A lower bound from an effective Hamiltonian: 6 electrons in 6 orbitals of ZnCH₃⁻

ZnCH₃⁻. Its heavy atoms lie along y. Bond lengths in Å: C–H4 1.10. We keep 6 electrons in 6 localized RHF/def2-SVP orbitals, and freeze the other 34. Filled in the mean field: 1 = dxy(Zn), 2 = σ(C–H4), 3 = s(Zn). Empty: 4 = px(Zn), 5 = pz(Zn), 6 = σ*(C–H4).
H = Σ h_pq E_pq + ½ Σ (pq|rs) (E_pq E_rs − δ_qr E_ps), where E_pq = a†_p↑ a_q↑ + a†_p↓ a_q↓. It is defined by these rounded integrals, in millihartree, with h_pq = h_qp and (pq|rs) = (qp|rs) = (rs|pq). Any others are small, and are set to zero.
h11 = −2810, h22 = −1880, h33 = −1339, h44 = −1328, h55 = −1315, h66 = −1033, h12 = −4, h13 = −1, h14 = −17, h16 = 11, h23 = 4, h24 = 9, h25 = −16, h26 = −64, h34 = −14, h35 = 24, h36 = −11, h45 = 6, h46 = −13, h56 = 23
(11|11) = 1136, (11|22) = 221, (11|33) = 346, (11|44) = 412, (11|55) = 398, (11|66) = 226, (22|22) = 669, (22|33) = 166, (22|44) = 209, (22|55) = 214, (22|66) = 619, (33|33) = 277, (33|44) = 286, (33|55) = 286, (33|66) = 167, (44|44) = 352, (44|55) = 309, (44|66) = 211, (55|55) = 352, (55|66) = 216, (66|66) = 629
(13|13) = 4, (14|14) = 9, (15|15) = 2, (24|24) = 3, (25|25) = 7, (26|26) = 148, (34|34) = 58, (35|35) = 58, (45|45) = 22, (46|46) = 2, (56|56) = 3
(11|12) = −3, (11|14) = 6, (11|16) = −12, (11|24) = 6, (11|25) = −10, (11|26) = 26, (11|36) = 9, (11|56) = −2, (22|14) = 10, (22|16) = 3, (22|23) = −9, (22|24) = −27, (22|25) = 46, (22|26) = −9, (22|34) = 7, (22|35) = −13, (22|36) = −8, (22|45) = −5, (33|14) = −7, (33|16) = −2, (33|24) = 4, (33|25) = −6, (33|26) = 11, (33|36) = 5, (44|16) = −2, (44|24) = 5, (44|25) = −6, (44|26) = 20, (44|36) = 5, (55|16) = −2, (55|24) = 3, (55|25) = −8, (55|26) = 18, (55|36) = 5, (55|56) = −2, (66|14) = 10, (66|16) = 3, (66|23) = −8, (66|24) = −24, (66|25) = 42, (66|26) = 3, (66|34) = 5, (66|35) = −8, (66|36) = −8, (66|45) = −4, (66|46) = −2, (66|56) = 3
(13|34) = −6, (14|26) = 2, (23|26) = −4, (23|34) = 2, (23|35) = −3, (24|25) = −3, (26|34) = −3, (26|35) = 5, (26|36) = −2, (26|45) = 2, (26|46) = −10, (26|56) = 18, (34|46) = 3, (35|56) = 3

The aim is a lower bound on the lowest singlet level from a small matrix. The search is for the few configurations that have to be treated exactly. The exact low levels and their states were computed first, by diagonalization. No proof relies on them, but they were used to pose the problem, and help to choose where to start, which bounds to try or keep and when to stop. A ket such as |22u0d0⟩ is the normalized, spin-adapted configuration with those occupations n1, n2, …, where u and d are single electrons that raise and lower the running spin by ½ (Condon–Shortley phases, creators in orbital order). Numbers are shown rounded, so 0.00 need not be exactly zero, and bounds are rounded outwards. Any number whose inputs aren't all shown comes from unrounded values, and a list of the lowest or largest may stop within a tie.

Setting up
E₁ ≤ E₂ ≤ … are the levels of H on the 175 singlet configurations of 6 electrons.
Measure energies from ⟨222000|H|222000⟩ = 2h11 + 2h22 + 2h33 + (11|11) + (22|22) + (33|33) + 4(11|22) + 4(11|33) + 4(22|33) − 2(13|13) = −2·2810 − 2·1880 − 2·1339 + 1136 + 669 + 277 + 4·221 + 4·346 + 4·166 − 2·4 = −7052. The mean field of |222000⟩, F_pq = h_pq + Σ_r n_r [(pq|rr) − ½(pr|rq)], has F11 = −544, F22 = −437, F33 = −42, F44 = 416, F55 = 414, F66 = 843, F46 = −13 and F56 = 19, with the rest at most 7 in size.
The lowest diagonal energies:
  |222000⟩ at 0
  ⟨22u0d0|H|22u0d0⟩ = F55 − F33 − (33|55) + 2(35|35) = 414 + 42 − 286 + 2·58 = 286 (s(Zn) → pz(Zn))
  ⟨22ud00|H|22ud00⟩ = F44 − F33 − (33|44) + 2(34|34) = 416 + 42 − 286 + 2·58 = 288 (s(Zn) → px(Zn))
  |220ud0⟩ at 494, |220020⟩ at 513

Round 1
Gershgorin's theorem, with positive weights w, comes from a square (w_g c_f ± w_f c_g)² in the amplitudes of each two coupled configurations. Outside a chosen model space, it puts H above the diagonal matrix G_f = H_ff − R_f/w_f, with R_f = Σ |H_fg| w_g over the others outside. If the model space has m configurations, then by min-max level m + 1 is at least the lowest row G_f.
Take |222000⟩ as the model space. To reach a target t, start at w = 1 and keep raising each weight to the first whole number above R_f/(H_ff − t).
Take the target t = 240, the best for the fold below of ten that were tried, each raised by bisection as far as limited weights allow. Seven rows fall short, the worst needing 292/46 = 6.3 for |22u0d0⟩, 272/48 = 5.7 for |22ud00⟩ and 325/254 = 1.3 for |220ud0⟩. The weights settle at 7 for |22u0d0⟩ and |22ud00⟩; 2 for |220ud0⟩, |220020⟩, |220200⟩, |u220d0⟩, |u22d00⟩ and |22u00d⟩; 1 elsewhere. For example:
  |22ud00⟩: 288 − (148 to |20ud02⟩ + 13·2 to |22u00d⟩ + 120 to 27 others)/7 = 246
Solving numerically puts the best energy e for the fold below near −34. For comparison, first take e = 0.
Let i and j run over a model space, and on the span of the other configurations let H be at least a diagonal matrix with entries b_f > e. Completing the square in their amplitudes folds them into the effective Hamiltonian M_ij = H_ij − Σ_f H_if H_fj/(b_f − e) (Löwdin's partitioning). As H − e has no more negative eigenvalues than M − e, and M falls as e rises, level k is at least the lesser of e and M's k-th eigenvalue.
Fold into |222000⟩, with b_f = G_f and e = 0. The largest terms:
  |220200⟩: coupling 58; H_ff = 517, b_f − e = 352
  |220020⟩: coupling 58; H_ff = 513, b_f − e = 328
  |2uu0dd⟩: coupling 8.7; H_ff = 1148.5, b_f − e = 642
  |202002⟩: coupling 148; H_ff = 1678, b_f − e = 1339
Then:
  M11 = 0 − 148²/1339 − 58²/328 − 58²/352 − … = −36.6
So E₁ ≥ −36.6. As e falls from 0, M rises at the rate Σ H_1f²/(b_f − e)² = 0.071 at first, so the two meet below −37/1.07 = −34, rounded up.
Fold into |222000⟩, with b_f = G_f and e = −34. The largest terms:
  |220200⟩: coupling 58; H_ff = 517, b_f − e = 386
  |220020⟩: coupling 58; H_ff = 513, b_f − e = 362
  |2uu0dd⟩: coupling 8.7; H_ff = 1148.5, b_f − e = 676
  |202002⟩: coupling 148; H_ff = 1678, b_f − e = 1373
Then:
  M11 = 0 − 148²/1373 − 58²/362 − 58²/386 − … = −34.4
So E₁ ≥ −34.4.
A configuration with the coupling v to M's eigenvector costs the bound v²/(b_f − e), against a second-order estimate of v²/(H_ff − e). Moving it into the model space should save about the difference, but moving in a low configuration may instead raise every b_f.
Candidates:
  |22ud00⟩: H_ff = 288, v = 0, cost 0, estimate 0
  |22u0d0⟩: H_ff = 286, v = −2.83, cost 0.029, estimate 0.025
  |220020⟩: H_ff = 513, v = 58, cost 9.3, estimate 6.1
  |202002⟩: H_ff = 1678, v = 148, cost 16, estimate 13
Moving in each one, with a new scan of the targets for each:
  |22ud00⟩, with t = 240: E₁ ≥ −34.2
  |22u0d0⟩, with t = 250: E₁ ≥ −34.0
  |220020⟩, with t = 240: E₁ ≥ −30.4
  |202002⟩, with t = 0.6 H_ff + 50: E₁ ≥ −30.6

Round 2
Take |222000⟩ and |220020⟩ as the model space.
Take the target t = 240. Five rows fall short, the worst needing 289/46 = 6.3 for |22u0d0⟩, 272/48 = 5.7 for |22ud00⟩ and 324/254 = 1.3 for |220ud0⟩. The weights settle at 7 for |22u0d0⟩ and |22ud00⟩; 2 for |220ud0⟩, |220200⟩, |u220d0⟩, |u22d00⟩ and |22u00d⟩; 1 elsewhere. For example:
  |22ud00⟩: 288 − (148 to |20ud02⟩ + 13·2 to |22u00d⟩ + 120 to 27 others)/7 = 246
Fold into |222000⟩ and |220020⟩, with b_f = G_f and e = −30.4. The largest terms:
  |220200⟩: couplings 58, 22; H_ff = 517, b_f − e = 405
  |2200ud⟩: couplings 0, 24; H_ff = 989, b_f − e = 774
  |2u00d2⟩: couplings 0, −25; H_ff = 1816, b_f − e = 1496
  |202002⟩: couplings 148, 0; H_ff = 1678, b_f − e = 1369
  |200022⟩: couplings 0, 148; H_ff = 2203, b_f − e = 1953
Then:
  M11 = 0 − 148²/1369 − 58²/405 − 8.7²/690 − … = −24.7
  M22 = 513 − 148²/1953 − 22²/405 − 24²/774 − … = 498.3
  M12 = 58 − 58·22/405 − 8.7·8.7/690 − 5·5/404 + … = 54.6
M's lower triangle:
  |222000⟩: −24.715
  |220020⟩: 54.6, 498.3
Its eigenvalues are −30.4 and 503.9. So E₁ ≥ −30.4.
The eigenvector for E₁ is (0.99, −0.10). Candidates:
  |22ud00⟩: H_ff = 288, v = 0, cost 0, estimate 0
  |22u0d0⟩: H_ff = 286, v = −2.5, cost 0.023, estimate 0.020
  |220200⟩: H_ff = 517, v = 55.4, cost 7.6, estimate 5.6
  |2uu0dd⟩: H_ff = 1148.5, v = 7.72, cost 0.086, estimate 0.051
  |202002⟩: H_ff = 1678, v = 147, cost 16, estimate 13
Moving in each pair, with a new scan of the targets for each, but keeping equal weights where they do nearly as well:
  |22ud00⟩ and |22u0d0⟩, with t = 440: E₁ ≥ −29.70
  |22ud00⟩ and |220200⟩, with equal weights: E₁ ≥ −28.65
  |22ud00⟩ and |2uu0dd⟩, with t = 250: E₁ ≥ −30.08
  |22ud00⟩ and |202002⟩, with t = 240: E₁ ≥ −27.33
  |22u0d0⟩ and |220200⟩, with equal weights: E₁ ≥ −28.44
  |22u0d0⟩ and |2uu0dd⟩, with t = 250: E₁ ≥ −30.08
  |22u0d0⟩ and |202002⟩, with t = 250: E₁ ≥ −27.32
  |220200⟩ and |2uu0dd⟩, with equal weights: E₁ ≥ −28.45
  |220200⟩ and |202002⟩, with t = 180: E₁ ≥ −25.59
  |2uu0dd⟩ and |202002⟩, with t = 240: E₁ ≥ −27.29

Round 3
Take |222000⟩, |220020⟩, |220200⟩ and |202002⟩ as the model space.
Take the target t = 180. Three rows fall short, needing 289/106 = 2.7 for |22u0d0⟩, 272/108 = 2.5 for |22ud00⟩ and 323/314 = 1.0 for |220ud0⟩. The weights settle at 3 for |22u0d0⟩ and |22ud00⟩; 2 for |220ud0⟩; 1 elsewhere. For example:
  |22ud00⟩: 288 − (148 to |20ud02⟩ + 14 to |u2d200⟩ + 114 to 27 others)/3 = 196
Fold into |222000⟩, |220020⟩, |220200⟩ and |202002⟩, with b_f = G_f and e = −25.59. The largest terms:
  |2200ud⟩: couplings 0, 24, 0, 0; H_ff = 989, b_f − e = 792
  |2u20d0⟩: couplings 1.4, 4.2, 0, 25; H_ff = 651, b_f − e = 342
  |2u020d⟩: couplings 0, 0, 27, 0; H_ff = 1477, b_f − e = 1242
  |2020ud⟩: couplings 0, 0, 0, 31; H_ff = 1508, b_f − e = 1282
  |200202⟩: couplings 0, 0, 148, 58; H_ff = 2201, b_f − e = 2022
  |200022⟩: couplings 0, 148, 0, 58; H_ff = 2203, b_f − e = 2006
Then:
  M11 = 0 − 8.7²/777 − 9²/1444 − 5²/482 − … = −0.39
  M22 = 513 − 148²/2006 − 24²/792 − 25²/1509 − … = 499.82
  M33 = 517 − 148²/2022 − 27²/1242 − 18²/765 − … = 504.43
  M44 = 1678 − 25²/342 − 58²/2006 − 58²/2022 − … = 1669.90
  M24 = 0 − 148·58/2006 − 4.2·25/342 − 8.7·8.7/777 + … = −4.89
M's lower triangle:
  |222000⟩: −0.39
  |220020⟩: 57.79, 499.82
  |220200⟩: 57.87, 21.907, 504.434
  |202002⟩: 147.65, −4.89, −4.51, 1669.90
Its eigenvalues are −25.59, 480.13, 536.38 and 1682.85. So E₁ ≥ −25.59.

A trial state for E₁
Let ψ be the normalized lowest state in a trial space of selected configurations, with the mean μ (an upper bound), the residual r = (H − μ)ψ and the variance σ² = |r|². Select |222000⟩, |220020⟩, |220200⟩ and |202002⟩. Then μ = −24.8 and σ² = 1130. Here ψ = 0.99|222000⟩ − 0.10|220020⟩ − 0.10|220200⟩ − 0.09|202002⟩.
The largest |r| are 20 on |200022⟩, 20 on |200202⟩ and 8.5 on |022200⟩. Add all above 5, which takes the trial space from four to nine configurations. Then μ = −25.3 and σ² = 160.

Result
So E₁ lies in [−25.59, −25.3], a window of 0.29. Diagonalization gives E₁ = −25.4346 and E₂ = 271 (computed).